The saturation field of the spin-½ Heisenberg sawtooth chain

Each cell n ∈ ℤ has spins aₙ and bₙ of length ½ (ħ = 1), and

H = H₀ − h Sᶻ_total, with H₀ = Σₙ [−aₙ·bₙ − bₙ·aₙ₊₁ + aₙ·aₙ₊₁].

Bracket h_sat, the least h at which the polarized state is a ground state.

Upper bounds are rounded up, after adding a tiny safety margin.

The polarized state has ⟨H₀⟩ = −2 × 1/4 + 1/4 = −0.25 per cell. A magnon (one spin lowered by a step) of momentum k costs an eigenvalue of h + T, where the Hermitian matrix T has

T_aa = cos k, T_bb = 1, T_ab = −0.5 (1 + e^(−ik)).

With u = cos k, det(h + T) = h² + uh + h + 0.5u − 0.5. This is h(h + 2) at k = 0 and (h − 1)(h + 1) at k = π. Over all k, the largest root in h occurs at k = π. Below it a magnon lowers the energy, so h_sat ≥ h₁ = 1, where det(h + T) = 1.5(u + 1).

For each spin let ν = ½ − Sᶻ and β = S⁺. Then, summing the quadratic form over sites, H = const + β†(h + T)β + V, with

V = Σₙ [−ν(aₙ)ν(bₙ) − ν(bₙ)ν(aₙ₊₁) + ν(aₙ)ν(aₙ₊₁)].

At h = 1, with |A|² = A†A, β†(h + T)β = Σₙ [(1/8) |a⁺ₙ − 4b⁺ₙ + a⁺ₙ₊₁|² + (3/8) |a⁺ₙ + a⁺ₙ₊₁|²]. Magnons attract through ν(aₙ)ν(bₙ) and ν(bₙ)ν(aₙ₊₁), so h₁ might not suffice.

From above, H is the sum of the translates of

K = −a₁·b₁ − b₁·a₂ + a₁·a₂ − h[(1/2) (aᶻ₁ + aᶻ₂) + bᶻ₁],

whose polarized state lies below all its states with 1, 2 and 3 magnons beyond h ≈ 1.00000, 0.333 and 0.000, so h_sat ≤ 1.00001.

So 1 ≤ h_sat ≤ 1.00001, which is within 0.00001 of h₁.

With coupling g on aₙ·aₙ₊₁, the cluster a₁…a₃ confirms each h₁ as h_sat to 0.00001:

g | h₁ | reached at
1.5 | 2 | k = π
2 | 3 | k = π
3 | 5 | k = π